Li₃⁷⁺ as a symmetric line: a lower bound from the local energy of a Jastrow function, built term by term from a shortlist

Two electrons move around these fixed nuclei, with positions (x, y, z) in bohr:
  1: charge 3 at (0, 0, 0)
  2: charge 3 at (0, 0, 0.8)
  3: charge 3 at (0, 0, −0.8)
E is the ground-state energy. In atomic units, without the constant repulsion between the nuclei, H = −∇²/2 + V, where ∇ acts on the coordinates of both electrons, u is the distance between them, and V is 1/u plus the sum over electrons and nuclei of −(charge)/(distance). Write Δ for ∇².
A variational calculation with many Gaussians gives −22.934, a little above E (computed). The task is to prove a lower bound without a basis set.

Terms that are alike share a coefficient, and are written as sums:
  Σ is over all the nuclei
  Σ_A is over nucleus 1
  Σ_B is over nuclei 2 and 3
  Σ_K is over the pairs (1, 2) and (1, 3), 0.80 apart
  Σ_L is over the pair (2, 3), 1.6 apart
Inside a sum, a is an electron's distance from the first nucleus and b from the second. So |∇a| = 1 and Δa = 2/a, and c = ∇a·∇b is the cosine of the angle between the directions to the two nuclei. Also r² = x² + y² + z². A term for one electron stands for its sum over both.
Terms for both electrons depend on u and, inside a sum, on the electrons' distances a₁ and a₂ from the nucleus, on Hylleraas's coordinates s = a₁ + a₂ and t = a₁ − a₂, and on the scalar product h of their positions measured from it. In those terms p = a₁a₂, and c is instead h/p, the cosine of the angle between the electrons. Then
  |∇s|² = 2, |∇t|² = 2, |∇u|² = 2, |∇h|² = (s² + t²)/2, ∇s·∇t = 0, ∇s·∇u = s(1 − c)/u, ∇s·∇h = sc, ∇t·∇u = t(1 + c)/u, ∇t·∇h = −tc, ∇u·∇h = −u, Δs = 2s/p, Δt = −2t/p, Δu = 4/u, Δh = 0.
They may also use g = Σ(1/(0.1 + a²)) and w = z/(0.2 + r²), with a subscript for the electron.

The local energy of φ = exp(−S) is
  W = Hφ/φ = V + ΔS/2 − |∇S|²/2.
For any state ψ, integration by parts gives ⟨ψ|H − W|ψ⟩ = ∫|∇ψ − ψ∇φ/φ|²/2 ≥ 0, so E ≥ inf W (Barta's inequality). Here S must be finite inside the region. It may have cusps, but no kink across a surface, which would add a delta function to W. W is concave in the coefficients of S, so optimizing them is a convex problem with one constraint for each configuration, and only a few constraints are active. Adding a multiple of f to S changes W at the rate Δf/2 − ∇S·∇f. It can raise the best bound by at most its coefficient times the sum of these rates, weighted by the active constraints' Lagrange multipliers. Limits are for ε → 0⁺. Where W diverges, the constraint is that its leading coefficient is not negative, and the rates are those of that coefficient. The rates use the printed coefficients. Multipliers and optimized values are only computed. The multipliers add up to 1, apart from those where W diverges, and negligible ones are left out. “Proved” means that W ≥ the bound was verified for all configurations by interval arithmetic on boxes, with 1/r as a coordinate far away, and with each pole bounded through its coefficient. In six dimensions that is costly, so only the last S is proved. To keep it affordable, the optimization holds the coefficient of each pole at a nucleus above 0.036, and that of 1/u above 0.15. The proved bound is rounded down, and the gaps and the final percentage come from the printed energies.

Start with S = α Σ_A(a) + β Σ_B(a), a product of orbitals on all the nuclei. W's poles at the nuclei must not be negative, so α ≥ 3 and β ≥ 3. But far away all the ∇a are parallel, so |∇S|² tends to at least 162, and the best bound is only −81. S needs each cusp only near its own nucleus.

The first new term comes from a scan of logarithms and reciprocals of sums over the nuclei, with constants sized from the charges and the variational calculation. Every candidate in turn is added, with all the coefficients roughly optimized, and one is picked by how much of the gap to the computed E it closes, with a penalty for its length. The other candidates shown are sampled afterwards, favouring those that gain, but leaving out any that beat it or nearly tie.

Round 1. About 40 candidates are tried for a term γf, including these:
  f = ln(1.5 Σ_A(exp(−4a)) + Σ_B(exp(−4a))).
  f = ln(0.5 Σ_A(exp(−2.5a)) + Σ_B(exp(−2.5a))).
  f = ln(1.5 Σ_A(exp(−2.5a)) + Σ_B(exp(−2.5a))).
With all the coefficients optimized again:
  f | best γ | bound
  ln(1.5 Σ_A(exp(−4a)) + Σ_B(exp(−4a))) | −0.68 | −25.2
  ln(0.5 Σ_A(exp(−2.5a)) + Σ_B(exp(−2.5a))) | −1.3 | −25.6
  ln(1.5 Σ_A(exp(−2.5a)) + Σ_B(exp(−2.5a))) | −1.3 | −23.9
Keep ln(1.5 Σ_A(exp(−2.5a)) + Σ_B(exp(−2.5a))), so that S = α Σ_A(a) + β Σ_B(a) + γ ln(1.5 Σ_A(exp(−2.5a)) + Σ_B(exp(−2.5a))).
Refined further, the optimum has γ ≈ −1.35, β ≈ 0.284 and α ≈ 0.179, and before rounding gives inf W ≈ −23.95 (computed), which leaves a gap of 1.0 to the computed E.
At the optimum, the active constraints are:
  (1) electron 1 at (−0.35, 0, 0.21), 0.41 from nucleus 1; electron 2 at (0.36, 0, −0.21), 0.42 from nucleus 1; u ≈ 0.82: multiplier 0.88
  (2) electron 1 at (−0.01, 0, 0.93), 0.13 from nucleus 2; electron 2 at (0.19, 0, −0.19), 0.27 from nucleus 1; u ≈ 1.1: multiplier 0.12
  (3) electron 1 at (ε, 0, 0), on nucleus 1; electron 2 at (−0.02, 0, 0.95), 0.15 from nucleus 2; u ≈ 0.95: εW → α − 2.12γ − 3 (to three digits), multiplier 1.1

Later terms often gain nothing until others are there, so a larger search, which is not shown, first makes a shortlist. From about 210 simple terms, sized in the same way, it adds many to S, picking each to reduce the mean square of W's shortfall below a goal near the computed E. It then drops the least useful of them until nine are left, and repeats the adding and dropping twice more.
The later rounds go back to the S of round 1, and only decide in what order to add these terms, and when to stop. Each optimizes roughly with every unused one, then fully with the three that look best, and keeps the best of those. Their pairs are tried too, and the best pair is kept instead if it does clearly better and none of the three gains much alone. Only then are the pairs shown, without near-ties. A few other terms are drawn at random for comparison. They are never kept, and are left out if they nearly tie with the best of the three, or beat it.

Round 2. The shortlist has nine candidates for a term δf, and these look best:
  f = Σ_B(u³/(0.3 + s)³), Δf = Σ_B(24u/(0.3 + s)³ − 18su(1 − c)/(0.3 + s)⁴ − 6su³/(p(0.3 + s)⁴) + 24u³/(0.3 + s)⁵).
  f = Σ_L((a − b)⁴), Δf = Σ_L(8(a − b)³/a − 8(a − b)³/b + 24(1 − c)(a − b)²).
  f = ln(1 + u), Δf = 4/(u(1 + u)) − 2/(1 + u)².
Others, for comparison:
  f = Σ_B(h²/(1 + s)⁴), Δf = Σ_B((s² + t²)/(1 + s)⁴ − 8h²s/(p(1 + s)⁵) − 16hsc/(1 + s)⁵ + 40h²/(1 + s)⁶).
  f = Σ(t²/((1 + s)(1 + u))), Δf = Σ(4/((1 + s)(1 + u)) − 4t²/(p(1 + s)(1 + u)) − 4t²(2 + c)/(u(1 + s)(1 + u)²) + 4t²/((1 + s)(1 + u)³) − 2st²/(p(1 + s)²(1 + u)) + 2st²(1 − c)/(u(1 + s)²(1 + u)²) + 4t²/((1 + s)³(1 + u))).
With all the coefficients optimized again:
  f | rates at (1), (2), (3) | weighted sum | best δ | bound
  Σ_B(u³/(0.3 + s)³) | −0.62, −8.8, 0 | −1.6 | −0.14 | −23.84
  Σ_L((a − b)⁴) | 5.0, −110, 0 | −8.8 | −0.012 | −23.88
  ln(1 + u) | −2.2, −2.2, 0 | −2.2 | −0.20 | −23.58
  Σ_B(h²/(1 + s)⁴) | 0.10, −0.019, 0 | 0.086 | 2.4 | −23.82
  Σ(t²/((1 + s)(1 + u))) | 0.95, −2.6, −0.62 | −0.16 | no gain (meaning under about 1% of what is left to gain)
Keep ln(1 + u), so that S = α Σ_A(a) + β Σ_B(a) + γ ln(1.5 Σ_A(exp(−2.5a)) + Σ_B(exp(−2.5a))) + δ ln(1 + u).
Refined further, the optimum has δ ≈ −0.199, γ ≈ −1.36, β ≈ 0.331 and α ≈ 0.16, and before rounding gives inf W ≈ −23.58 (computed), which leaves a gap of 0.65.
At the optimum, the active constraints are:
  (1) electron 1 at (0.3, 0, 0.4), 0.50 from nuclei 1 and 2; electron 2 at (0.3, 0, −0.4), 0.50 from nuclei 1 and 3; u ≈ 0.80: multiplier 0.53
  (2) electron 1 at (0.19, 0, 0.04), 0.19 from nucleus 1; electron 2 at (0.13, 0, 1.01), 0.25 from nucleus 2; u ≈ 0.97: multiplier 0.32
  (3) electron 1 at (0.18, 0, 0.03), 0.18 from nucleus 1; electron 2 at (0.4, 0, 0.73), 0.41 from nucleus 2; u ≈ 0.73: multiplier 0.15
  (4) electron 1 at (ε, 0, 0), on nucleus 1; electron 2 at (0.05, 0, 0.96), 0.17 from nucleus 2; u ≈ 0.96: εW → α − 2.12γ − 3 (to three digits), multiplier 0.1

Round 3. The shortlist has eight candidates for a term ηf, and these look best:
  f = Σ_L((a − b)²/(a + b)²), Δf = Σ_L(4(a − b)/(a(a + b)²) − 4(a − b)/(b(a + b)²) + 4(1 − c)/(a + b)² − 4(a − b)²/(a(a + b)³) − 4(a − b)²/(b(a + b)³) + 12(1 + c)(a − b)²/(a + b)⁴).
  f = Σ(t²/(0.5 + u)²), Δf = Σ(4/(0.5 + u)² − 4t²/(p(0.5 + u)²) − 8t²(2 + c)/(u(0.5 + u)³) + 12t²/(0.5 + u)⁴).
  f = Σ_B(u³/(0.3 + s)³).
Others, for comparison:
  f = Σ_B(h²/(1 + s)⁴).
  f = (g₁ − g₂)².
  f = Σ_K(ln(0.1 + ab)), Δf = Σ_K(2a/(b(0.1 + ab)) + 2b/(a(0.1 + ab)) + 2c/(0.1 + ab) − a²/(0.1 + ab)² − b²/(0.1 + ab)² − 2abc/(0.1 + ab)²).
  f = Σ_K(ab/(0.3 + a + b)), Δf = Σ_K(2a/(b(0.3 + a + b)) + 2b/(a(0.3 + a + b)) + 2c/(0.3 + a + b) − 2a(2 + c)/(0.3 + a + b)² − 2b(2 + c)/(0.3 + a + b)² + 4ab(1 + c)/(0.3 + a + b)³).
With all the coefficients optimized again:
  f | rates at (1), (2), (3), (4) | weighted sum | best η | bound
  Σ_L((a − b)²/(a + b)²) | 0.44, 2.3, 2.6, 0 | 1.4 | 0.057 | −23.52
  Σ(t²/(0.5 + u)²) | −2.9, −3.1, −4.9, −0.90 | −3.4 | −0.051 | −23.47
  Σ_B(u³/(0.3 + s)³) | 1.7, −1.8, 2.4, 0 | 0.69 | 0.034 | −23.57
  Σ_B(h²/(1 + s)⁴) | −0.044, −0.053, −0.043, 0 | −0.047 | −0.65 | −23.56
  (g₁ − g₂)² | 200, 610, −85, 0 | 290 | 0.000068 | −23.57
  Σ_K(ln(0.1 + ab)) | −5.1, −7.0, −1.6, 16 | −3.6 | no gain
  Σ_K(ab/(0.3 + a + b)) | −0.66, −0.43, 0.54, 1.5 | −0.26 | no gain
Keep Σ(t²/(0.5 + u)²), so that S = α Σ_A(a) + β Σ_B(a) + γ ln(1.5 Σ_A(exp(−2.5a)) + Σ_B(exp(−2.5a))) + δ ln(1 + u) + η Σ(t²/(0.5 + u)²).
Refined further, the optimum has η ≈ −0.0518, δ ≈ −0.29, γ ≈ −1.33, β ≈ 0.316 and α ≈ 0.209, and before rounding gives inf W ≈ −23.47 (computed), which leaves a gap of 0.54.
At the optimum, the active constraints are:
  (1) electron 1 at (0.111, 0.242, 0.023), 0.27 from nucleus 1; electron 2 at (0.332, 0, 0.605), 0.39 from nucleus 2; u ≈ 0.67: multiplier 0.68
  (2) electron 1 at (0.06, 0, 0.98), 0.19 from nucleus 2; electron 2 at (0.27, 0, 0.02), 0.27 from nucleus 1; u ≈ 0.98: multiplier 0.2
  (3) electron 1 at (−0.1, 0.32, 0.34), 0.48 from nucleus 1; electron 2 at (0.34, 0, −0.34), 0.48 from nucleus 1; u ≈ 0.87: multiplier 0.12
  (4) electron 1 at (ε, 0, 0), on nucleus 1; electron 2 at (1/ε, 0, 0.1/ε), far away: εW → α − 2.12γ − 3 (to three digits), multiplier 0.41

Round 4. The shortlist has seven candidates for a term ζf, and these look best:
  f = (w₁ − w₂)²/(0.5 + u).
  f = Σ_L((a − b)²/(a + b)²).
  f = Σ_L((a − b)⁴).
Another, for comparison:
  f = ln(0.7 Σ_A(exp(−3a)) + Σ_B(exp(−3a))).
With all the coefficients optimized again:
  f | rates at (1), (2), (3), (4) | weighted sum | best ζ | bound
  (w₁ − w₂)²/(0.5 + u) | 11, 11, −7.0, 0 | 8.8 | 0.0039 | −23.452
  Σ_L((a − b)²/(a + b)²) | 1.8, 0.83, 0.90, 0 | 1.5 | 0.023 | −23.447
  Σ_L((a − b)⁴) | 13, −73, 12, 0 | −4.3 | no gain
  ln(0.7 Σ_A(exp(−3a)) + Σ_B(exp(−3a))) | 1.38, −2.20, 3.83, −2.38 | −0.018 | no gain
Keep Σ_L((a − b)²/(a + b)²), so that S = α Σ_A(a) + β Σ_B(a) + γ ln(1.5 Σ_A(exp(−2.5a)) + Σ_B(exp(−2.5a))) + δ ln(1 + u) + η Σ(t²/(0.5 + u)²) + ζ Σ_L((a − b)²/(a + b)²).
Refined further, the optimum has ζ ≈ 0.0246, η ≈ −0.0526, δ ≈ −0.303, γ ≈ −1.34, β ≈ 0.348 and α ≈ 0.191, and before rounding gives inf W ≈ −23.45 (computed), which leaves a gap of 0.52.
At the optimum, the active constraints are:
  (1) electron 1 at (0.246, 0.196, −0.008), 0.31 from nucleus 1; electron 2 at (0.369, 0, 0.652), 0.40 from nucleus 2; u ≈ 0.70: multiplier 0.51
  (2) electron 1 at (0.1, 0.37, −0.36), 0.53 from nucleus 1; electron 2 at (0.38, 0, 0.36), 0.52 from nucleus 1; u ≈ 0.86: multiplier 0.45
  (3) electron 1 at (0.08, 0, 0.99), 0.21 from nucleus 2; electron 2 at (0.31, 0, 0.01), 0.31 from nucleus 1; u ≈ 1.0: multiplier 0.04
  (4) electron 1 at (ε, 0, 0), on nucleus 1; electron 2 at (1/ε, 0, 0.1/ε), far away: εW → α − 2.12γ − 3 (to three digits), multiplier 1
  (5) electron 1 at (ε, 0, 0.8), on nucleus 2; electron 2 at (0.9/ε, 0, 0.4/ε), far away: εW → β − 2.05γ − 2.5ζ − 3 (to three digits), multiplier 0.66

Round 5. The shortlist has six candidates for a term κf, and these look best:
  f = Σ_B(u³/(0.3 + s)³).
  f = Σ_K(1/(0.5 + ab)), Δf = Σ_K(−2a/(b(0.5 + ab)²) − 2b/(a(0.5 + ab)²) − 2c/(0.5 + ab)² + 2a²/(0.5 + ab)³ + 2b²/(0.5 + ab)³ + 4abc/(0.5 + ab)³).
  f = ln(Σ(1/(0.2 + a))), for which, with m for the sum, ∇m = Σ((−1/(0.2 + a)²)∇a), Δm = Σ(2/(0.2 + a)³ − 2/(a(0.2 + a)²)) and Δf = Δm/m − |∇m|²/m².
Another, for comparison:
  f = Σ_B(t²/(0.5 + u)²), Δf = Σ_B(4/(0.5 + u)² − 4t²/(p(0.5 + u)²) − 8t²(2 + c)/(u(0.5 + u)³) + 12t²/(0.5 + u)⁴).
With all the coefficients optimized again:
  f | rates at (1), (2), (3), (4), (5) | weighted sum | best κ | bound
  Σ_B(u³/(0.3 + s)³) | 2.1, 0.87, −2.9, 0, 0 | 1.3 | 0.043 | −23.41
  Σ_K(1/(0.5 + ab)) | 6.8, 6.8, 7.3, −6.4, −3.2 | −1.7 | −0.029 | −23.42
  ln(Σ(1/(0.2 + a))) | 3.4, 2.7, 3.6, −3.6, −3.8 | −3.0 | −0.097 | −23.31
  Σ_B(t²/(0.5 + u)²) | −0.99, −0.41, −0.25, 0, 0 | −0.70 | −0.021 | −23.44
Keep ln(Σ(1/(0.2 + a))), so that S = α Σ_A(a) + β Σ_B(a) + γ ln(1.5 Σ_A(exp(−2.5a)) + Σ_B(exp(−2.5a))) + δ ln(1 + u) + η Σ(t²/(0.5 + u)²) + ζ Σ_L((a − b)²/(a + b)²) + κ ln(Σ(1/(0.2 + a))).
Refined further, the optimum has κ ≈ −0.0961, ζ ≈ 0.231, η ≈ −0.0637, δ ≈ −0.298, γ ≈ −1.33, β ≈ 0.514 and α ≈ −0.0322, and before rounding gives inf W ≈ −23.31 (computed), which leaves a gap of 0.38.
At the optimum, the active constraints are:
  (1) electron 1 at (0.06, 0.22, 0.04), 0.23 from nucleus 1; electron 2 at (0.55, 0, 0.4), 0.68 from nuclei 1 and 2; u ≈ 0.65: multiplier 0.83
  (2) electron 1 at (0.21, 0, 0.05), 0.22 from nucleus 1; electron 2 at (0.04, 0, 1.11), 0.31 from nucleus 2; u ≈ 1.1: multiplier 0.09
  (3) electron 1 at (−0.03, 0, 0.67), 0.13 from nucleus 2; electron 2 at (0.16, 0, 0.1), 0.19 from nucleus 1; u ≈ 0.60: multiplier 0.08
  (4) electron 1 at (ε, 0, 0.8), on nucleus 2; electron 2 at (0.9/ε, 0, 0.4/ε), far away: εW → β − 2.05γ − 2.5ζ − 3.81κ − 3 (to three digits), multiplier 0.51

Round 6. The shortlist has five candidates for a term νf, and these look best:
  f = (w₁ − w₂)²/(0.5 + u).
  f = Σ_B(u³/(0.3 + s)³).
  f = Σ_K(1/(0.5 + ab)).
Others, for comparison:
  f = Σ_B(u²/(2 + s + u)²), Δf = Σ_B(12/(2 + s + u)² − 8s(1 − c)/(2 + s + u)³ − 24u/(2 + s + u)³ − 4su²/(p(2 + s + u)³) + 12su(1 − c)/(2 + s + u)⁴ + 24u²/(2 + s + u)⁴).
  f = Σ_L(1/(0.5 + ab)), Δf = Σ_L(−2a/(b(0.5 + ab)²) − 2b/(a(0.5 + ab)²) − 2c/(0.5 + ab)² + 2a²/(0.5 + ab)³ + 2b²/(0.5 + ab)³ + 4abc/(0.5 + ab)³).
  f = ln(2 Σ_A(exp(−4a)) + Σ_B(exp(−4a))).
With all the coefficients optimized again:
  f | rates at (1), (2), (3), (4) | weighted sum | best ν | bound
  (w₁ − w₂)²/(0.5 + u) | 17, 14, 19, 0 | 17 | 0.0055 | −23.23
  Σ_B(u³/(0.3 + s)³) | 0.94, −2.6, 4.2, 0 | 0.88 | 0.044 | −23.28
  Σ_K(1/(0.5 + ab)) | 4.6, 5.1, −15, −3.2 | 1.4 | 0.045 | −23.26
  Σ_B(u²/(2 + s + u)²) | 0.13, −0.23, 0.59, 0 | 0.13 | 0.36 | −23.27
  Σ_L(1/(0.5 + ab)) | 1.9, 5.4, −12, −6.4 | −2.2 | −0.021 | −23.27
  ln(2 Σ_A(exp(−4a)) + Σ_B(exp(−4a))) | 3.8, −0.22, −24, −3.7 | −0.67 | −0.036 | −23.30
Keep (w₁ − w₂)²/(0.5 + u), so that S = α Σ_A(a) + β Σ_B(a) + γ ln(1.5 Σ_A(exp(−2.5a)) + Σ_B(exp(−2.5a))) + δ ln(1 + u) + η Σ(t²/(0.5 + u)²) + ζ Σ_L((a − b)²/(a + b)²) + κ ln(Σ(1/(0.2 + a))) + ν(w₁ − w₂)²/(0.5 + u).
Refined further, the optimum has ν ≈ 0.00541, κ ≈ −0.0914, ζ ≈ 0.229, η ≈ −0.0728, δ ≈ −0.33, γ ≈ −1.33, β ≈ 0.54 and α ≈ −0.056, and before rounding gives inf W ≈ −23.229 (computed), which leaves a gap of 0.30.
At the optimum, the active constraints are:
  (1) electron 1 at (0.24, 0.4, 0), 0.47 from nucleus 1; electron 2 at (0.47, 0, 0), 0.47 from nucleus 1; u ≈ 0.46: multiplier 0.3
  (2) electron 1 at (0.08, 0.19, 0.03), 0.21 from nucleus 1; electron 2 at (0.5, 0, 0.5), 0.58 from nucleus 2; u ≈ 0.66: multiplier 0.27
  (3) electron 1 at (0.17, 0, 0.05), 0.18 from nucleus 1; electron 2 at (0.03, 0, 1.19), 0.39 from nucleus 2; u ≈ 1.1: multiplier 0.23
  (4) electron 1 at (0.14, 0, −0.22), 0.26 from nucleus 1; electron 2 at (−0.03, 0, 0.52), 0.28 from nucleus 2; u ≈ 0.76: multiplier 0.2
  (5) electron 1 at (ε, 0, 0.8), on nucleus 2; electron 2 at (0.9/ε, 0, 0.4/ε), far away: εW → β − 2.05γ − 2.5ζ − 3.81κ − 3 (to three digits), multiplier 0.52

Round 7. The shortlist has four candidates for a term τf, and these look best:
  f = Σ_L((a − b)⁴).
  f = Σ(h²/(0.3 + s)⁴), Δf = Σ((s² + t²)/(0.3 + s)⁴ − 8h²s/(p(0.3 + s)⁵) − 16hsc/(0.3 + s)⁵ + 40h²/(0.3 + s)⁶).
  f = Σ_K(1/(0.5 + ab)).
Others, for comparison:
  f = (g₁ + g₂)/(1 + u).
  f = Σ_B(u²/(2 + s + u)²).
With all the coefficients optimized again:
  f | rates at (1), (2), (3), (4), (5) | weighted sum | best τ | bound
  Σ_L((a − b)⁴) | 0, 8.2, −33, 18, −16 | −10 | −0.0033 | −23.203
  Σ(h²/(0.3 + s)⁴) | −0.18, 0.097, −0.28, −0.47, 0 | −0.19 | −0.086 | −23.221
  Σ_K(1/(0.5 + ab)) | 11, 2.2, 1.1, −5.9, −3.2 | 1.3 | 0.040 | −23.196
  (g₁ + g₂)/(1 + u) | 54, 7.9, 10, −23, 0 | 16 | 0.0021 | −23.211
  Σ_B(u²/(2 + s + u)²) | 0.26, 0.20, −0.21, 0.12, 0 | 0.11 | 0.31 | −23.208
Keep Σ_K(1/(0.5 + ab)), so that S = α Σ_A(a) + β Σ_B(a) + γ ln(1.5 Σ_A(exp(−2.5a)) + Σ_B(exp(−2.5a))) + δ ln(1 + u) + η Σ(t²/(0.5 + u)²) + ζ Σ_L((a − b)²/(a + b)²) + κ ln(Σ(1/(0.2 + a))) + ν(w₁ − w₂)²/(0.5 + u) + τ Σ_K(1/(0.5 + ab)).
Refined further, the optimum has τ ≈ 0.04, ν ≈ 0.00583, κ ≈ −0.114, ζ ≈ 0.208, η ≈ −0.0803, δ ≈ −0.338, γ ≈ −1.34, β ≈ 0.497 and α ≈ 0.0437, and before rounding gives inf W ≈ −23.196 (computed), which leaves a gap of 0.26.
At the optimum, the active constraints with the largest multipliers, apart from those where W diverges, are:
  (1) electron 1 at (0.19, 0, −0.35), 0.40 from nucleus 1; electron 2 at (−0.19, 0, 0.35), 0.40 from nucleus 1; u ≈ 0.80: multiplier 0.25
  (2) electron 1 at (0.09, 0, 0.13), 0.16 from nucleus 1; electron 2 at (−0.24, 0, 0.57), 0.33 from nucleus 2; u ≈ 0.55: multiplier 0.2
  (3) electron 1 at (0.44, 0.29, 0.42), 0.65 from nucleus 2; electron 2 at (0.53, 0, −0.42), 0.65 from nucleus 3; u ≈ 0.89: multiplier 0.2
  (4) electron 1 at (0.35, 0.39, 0), 0.52 from nucleus 1; electron 2 at (0.52, 0, 0), 0.52 from nucleus 1; u ≈ 0.43: multiplier 0.16

Round 8. The shortlist has three candidates for a term ξf:
  f = Σ(h²/(0.3 + s)⁴).
  f = Σ_L((a − b)⁴).
  f = Σ_B(u³/(0.3 + s)³).
Others, for comparison:
  f = Σ_L(1/(0.05 + ab)), Δf = Σ_L(−2a/(b(0.05 + ab)²) − 2b/(a(0.05 + ab)²) − 2c/(0.05 + ab)² + 2a²/(0.05 + ab)³ + 2b²/(0.05 + ab)³ + 4abc/(0.05 + ab)³).
  f = Σ_L(1/(a² + b²)), Δf = Σ_L(−12/(a² + b²)² + 8a²/(a² + b²)³ + 8b²/(a² + b²)³ + 16abc/(a² + b²)³).
With all the coefficients optimized again:
  f | best ξ | bound
  Σ(h²/(0.3 + s)⁴) | −0.061 | −23.190
  Σ_L((a − b)⁴) | −0.0028 | −23.184
  Σ_B(u³/(0.3 + s)³) | no gain
  Σ_L(1/(0.05 + ab)) | −0.000059 | −23.191
  Σ_L(1/(a² + b²)) | no gain
Some pairs, as ξf + θg:
  f | g | best ξ, θ | bound
  Σ_L((a − b)⁴) | Σ_B(u³/(0.3 + s)³) | −0.0052, 0.032 | −23.167
  Σ_L((a − b)⁴) | Σ(h²/(0.3 + s)⁴) | −0.0021, −0.019 | −23.183
  Σ(h²/(0.3 + s)⁴) | Σ_B(u³/(0.3 + s)³) | −0.17, 0.038 | −23.181
Keep Σ_L((a − b)⁴) and Σ_B(u³/(0.3 + s)³), so that S = α Σ_A(a) + β Σ_B(a) + γ ln(1.5 Σ_A(exp(−2.5a)) + Σ_B(exp(−2.5a))) + δ ln(1 + u) + η Σ(t²/(0.5 + u)²) + ζ Σ_L((a − b)²/(a + b)²) + κ ln(Σ(1/(0.2 + a))) + ν(w₁ − w₂)²/(0.5 + u) + τ Σ_K(1/(0.5 + ab)) + ξ Σ_L((a − b)⁴) + θ Σ_B(u³/(0.3 + s)³).
Refined further, the optimum has θ ≈ 0.0322, ξ ≈ −0.00514, τ ≈ 0.0256, ν ≈ 0.00636, κ ≈ −0.0999, ζ ≈ 0.216, η ≈ −0.0802, δ ≈ −0.355, γ ≈ −1.3, β ≈ 0.521 and α ≈ 0.0794, and before rounding gives inf W ≈ −23.167 (computed), which leaves a gap of 0.23.
The search went on, but no later round gained much, so the rest of the shortlist is left unused.

With the coefficients rounded one at a time, optimizing the rest again, and with room left for the interval arithmetic,
  S = 0.082 Σ_A(a) + 0.52 Σ_B(a) − 1.306 ln(1.5 Σ_A(exp(−2.5a)) + Σ_B(exp(−2.5a))) − 0.354 ln(1 + u) − 0.08 Σ(t²/(0.5 + u)²) + 0.22 Σ_L((a − b)²/(a + b)²) − 0.11 ln(Σ(1/(0.2 + a))) + 0.0064(w₁ − w₂)²/(0.5 + u) + 0.03 Σ_K(1/(0.5 + ab)) − 0.005 Σ_L((a − b)⁴) + 0.03 Σ_B(u³/(0.3 + s)³)
is proved to give E ≥ −23.2. Without the electrons' repulsion the energy would be −24.61 (computed), so the bound recovers about 84% of what the repulsion adds.